Temple's bound with a proved gap for an open sawtooth chain of 7 triangles in the Hubbard model

The 15 sites have one orbital each, and the 21 bonds are 1–2–…–8, 1–9, 2–9, 2–10, 3–10, 3–11, 4–11, 4–12, 5–12, 5–13, 6–13, 6–14, 7–14, 7–15 and 8–15. The Hamiltonian is H = −t Σ hᵢⱼ + U Σ nᵢ↑nᵢ↓, where hᵢⱼ = Σσ (c†ᵢσ cⱼσ + h.c.) hops along a bond. Here t = 1 and U = 6, so energies are in units of t.

With four electrons and total spin 0, this finite lattice model has 4,200 multiplets, with energies E₀ ≤ E₁ ≤ …. We bound E₀ from both sides, using only products of the Hamiltonian with vectors.

Bounds are rounded outwards: lower ones (including Temple's ρ) down, and upper ones (the mean energies) up. Differences and percentages come from the printed numbers.

Temple's inequality says that a state with mean energy m and variance σ² gives E₀ ≥ m − σ²/(ρ − m), provided that m < ρ ≤ E₁. It follows from ⟨(H − E₀)(H − ρ)⟩ ≥ 0. A Ritz value for E₁ is an upper bound, so it can't serve as ρ. But the repulsion is positive, so no level Eⱼ falls as U grows, and at U = 0 all are known. The one-electron levels are −3.1116, −2.7555, −2.2178, −1.5782, −0.9410, −0.4209, −0.1024, 1 (twice), 1.2492, 1.2933, 1.3825, 1.5352, 1.7411 and 1.9261. Listing their occupations from the lowest up, the free singlets begin:

level | occupations | energy
E₀ | 22 | −11.7342
E₁ | 211 | −11.1965
E₂ | 121 | −10.8404
E₃ | 202 | −10.6588
E₄ | 2101 | −10.5569
E₅ | 112 | −10.3027

The free E₁ gives ρ = −11.197, but at U = 6 the best trial state has m = −10.711432, which is above it. So start from E₅ ≥ −10.303 and raise U in steps, with the start and the steps planned from the numerical low spectrum up to the final U. Eⱼ ≥ x means that at most j levels lie below x, so finding i of them in a window under x leaves at most j − i below the window, there and at all larger U. Residuals verify each value to 10⁻⁴ (0.1 s in all, without the planning).

U | known | eigenvalues found below that | conclusion
0.75 | E₅ ≥ −10.303 | −10.3087 | E₄ ≥ −10.309
1.2 | E₄ ≥ −10.309 | −10.3201 | E₃ ≥ −10.321
2.2 | E₃ ≥ −10.321 | −10.3245 | E₂ ≥ −10.325
3.8 | E₂ ≥ −10.325 | −10.3295 | E₁ ≥ −10.330

So ρ = −10.330 is valid at U = 6, whereas such a chain from E₃ or E₄ is estimated to end near −10.69 or −10.60. The trial states are Lanczos vectors grown from the free ground singlet, which has Σ⟨nᵢ↑nᵢ↓⟩ = 4×0.00392 + 2×0.04502 + 2×0.06147 + 2×0.03280 + 2×0.01202 + 2×0.00823 + 0.00440 = 0.33916, and so m ≈ −11.7342 + 6×0.33916. The tridiagonal matrix begins with −9.70, 1.20, 5.10, 2.51, 0.34 on its diagonal and 3.13, 3.91, 9.86, 3.80 beside it. Lehmann's bound is Temple's for the vector of the same Krylov space that makes it highest. Widths are shares of the 1.01 that m gains in all.

Lanczos steps | m ≥ E₀ | σ² | ρ − m | Temple | width | Lehmann | width
0 | −9.699 | 9.81 | −0.631 | no bound | – | no bound | –
1 | −10.534 | 1.02 | 0.204 | −15.6 | 502% | −15.2 | 462%
2 | −10.604 | 0.464 | 0.274 | −12.30 | 168% | −11.77 | 115%
3 | −10.675 | 0.151 | 0.345 | −11.12 | 44% | −10.98 | 30%
4 | −10.691 | 0.0767 | 0.361 | −10.91 | 22% | −10.82 | 13%
6 | −10.707 | 0.0152 | 0.377 | −10.748 | 4.1% | −10.730 | 2.3%
8 | −10.71035 | 0.00368 | 0.38035 | −10.7201 | 0.97% | −10.7153 | 0.49%
10 | −10.7111 | 0.00107 | 0.3811 | −10.7140 | 0.29% | −10.7124 | 0.13%
12 | −10.711344 | 0.000331 | 0.381344 | −10.71222 | 0.087% | −10.71171 | 0.036%
15 | −10.711413 | 0.000061 | 0.381413 | −10.71158 | 0.017% | −10.711471 | 0.0057%
20 | −10.711432 | 0.0000020 | 0.381432 | −10.711438 | 0.00059% | −10.711435 | 0.00030%

Taking E₀ ≈ −10.711432, after four steps the upper bound is off by 0.020 and Temple's by 0.20. The inequality allows the admixed states to sit at ρ, 0.381 above E₀, while their typical excitation energy σ²/(m − E₀) is 0.0767/0.020 ≈ 3.8. The numerical E₁ ≈ −10.092 in place of ρ would narrow Temple's last bracket by a factor of 1.62. Temple's last bound is −10.711438, and Lehmann's best gives −10.711435 ≤ E₀ ≤ −10.711432. This singlet is nondegenerate, with the next at least 0.381432 higher.